Shooting with a truncated series for a quadratic-plus-quartic potential in three dimensions

(a) A particle in three dimensions has H = −∇² + V with V = r⁴/10 + r²/4 (ħ²/2m = 1). E₀ is its lowest energy. Enclose E₀ with a few terms of a Taylor series.
(b) As in (a), with V = r⁴/5 + r²/4.

Bounds are rounded outwards (lower ones down, upper ones up). Gaps and percentages come from the rounded numbers as printed.

(a) The ground state has no node, so work among radial states. Here ∇²ψ = ψ″ + 2ψ′/r, with weight r².

Solve (H − E)Pφ = 0 by a series P = Σcₙrⁿ with c₀ = 1, and cut it off, leaving (H − E)Pφ = Rφ. If P > 0 and R ≥ 0, Barta's inequality gives E₀ ≥ E. If R ≤ 0 up to a first zero of P, then Pφ cut off there is a trial state, and E₀ ≤ E.

With E = 2 and φ = e^(−r²/2), n(n + 1)cₙ = (2n − 3)cₙ₋₂ − (3/4)cₙ₋₄ + (1/10)cₙ₋₆. So c₂ = 1/6 and c₄ = (5/6 − 3/4)/20 = 1/240. Stopping there,
  P = r⁴/240 + r²/6 + 1 > 0
  R = r⁸/2400 + 13r⁶/960 + r⁴/80 ≥ 0
so E₀ ≥ 2.

With E = 5/2 and φ = e^(−r²/2), n(n + 1)cₙ = (2n − 7/2)cₙ₋₂ − (3/4)cₙ₋₄ + (1/10)cₙ₋₆. So c₂ = (1/2)/6 = 1/12 and c₄ = (3/8 − 3/4)/20 = −3/160. Stopping there,
  P(4) = 1 + 4/3 − 24/5 < 0
  −R = 3r⁸/1600 − 43r⁶/1920 + 39r⁴/320 = (3/1600)r⁴(r² − 215/36)² + 7603r⁴/138240 ≥ 0 up to r = 4
so E₀ ≤ 5/2 = 2.5.

So 2.00 ≤ E₀ ≤ 2.50, a gap of 23% of the zero-point energy. Numerically (uncertified) E₀ ≈ 2.217. On the same scale the lower bound misses it by 9.8%, and the upper by 13%.

(b) With E = 5/2 and φ = e^(−3r²/4), n(n + 1)cₙ = (3n − 4)cₙ₋₂ − 2cₙ₋₄ + (1/5)cₙ₋₆. So c₂ = 2/6 = 1/3 and c₄ = (8/3 − 2)/20 = 1/30. Stopping there,
  P = r⁴/30 + r²/3 + 1 > 0
  R = r⁸/150 ≥ 0
so E₀ ≥ 5/2 = 2.5.

With E = 8/3 and φ = e^(−r²/2), n(n + 1)cₙ = (2n − 11/3)cₙ₋₂ − (3/4)cₙ₋₄ + (1/5)cₙ₋₆. So c₂ = (1/3)/6 = 1/18 and c₄ = (13/54 − 3/4)/20 = −11/432. Stopping there,
  P(4) = 1 + 8/9 − 176/27 < 0
  −R = 11r⁸/2160 − 29r⁶/960 + 349r⁴/6480 = (11/2160)r⁴(r² − 3)² + r⁶/2880 + 13r⁴/1620 ≥ 0 up to r = 4
so E₀ ≤ 8/3 < 2.667.

So 2.500 ≤ E₀ ≤ 2.667, a gap of 6.4% of the zero-point energy. Numerically (uncertified) E₀ ≈ 2.5907. On the same scale the lower bound misses it by 3.5%, and the upper by 2.9%.